Contact wells on a ring

A particle on a ring of length 8 has H = −d²/dx² − Σgᵢδ(x − xᵢ) (ħ²/2m = 1), with g = (2, 3, 1, 1/2) at the points 0, 2, 4, 6. Enclose the lowest energy E₀.

Bounds are rounded outwards (lower ones down, upper ones up). Gaps and percentages come from the rounded numbers as printed.

At fixed values v on the wells, the least ∫(ψ′² + κ²ψ²) is κv·Mv. A stretch of length L adds coth κL to M's diagonal at both ends and −1/sinh κL between them. So E₀ ≥ −κ² exactly when κM − diag g ≥ 0, and as no off-diagonal entry is positive it is enough that κ(Mv)ᵢ ≥ gᵢvᵢ for one positive v. Rational e^κ makes M rational.

κ = ln 5 gives (coth, 1/sinh) = (313/312, 25/312) for L = 2. With v = (1, 2, 1, 1),
  (551/312) ln 5 ≥ 2, as (Mv)₁ = 313/156 − 25/156 − 25/312 = 551/312
  (601/156) ln 5 ≥ 6, as (Mv)₂ = −25/312 + 313/78 − 25/312 = 601/156
  (551/312) ln 5 ≥ 1, as (Mv)₃ = −25/156 + 313/156 − 25/312 = 551/312
  (24/13) ln 5 ≥ 1/2, as (Mv)₄ = −25/312 − 25/312 + 313/156 = 24/13
so E₀ ≥ −ln²5 > −2.591.

κ = ln(9/2) gives (coth, 1/sinh) = (6577/6545, 648/6545) for L = 2. Then v = (1, 7, 1, 0) has Mv = (8618/6545, 90782/6545, 8618/6545, −1296/6545), and κv·Mv = (8618/6545 + 90782/935 + 8618/6545) ln(9/2) < 2 + 147 + 1 = Σgv². So E₀ ≤ −ln²(9/2) < −2.262.

So −2.591 ≤ E₀ ≤ −2.262, a gap of 14% of |E₀|. Numerically (uncertified) E₀ ≈ −2.2769. On the same scale the lower bound misses it by 14%, and the upper by 0.65%.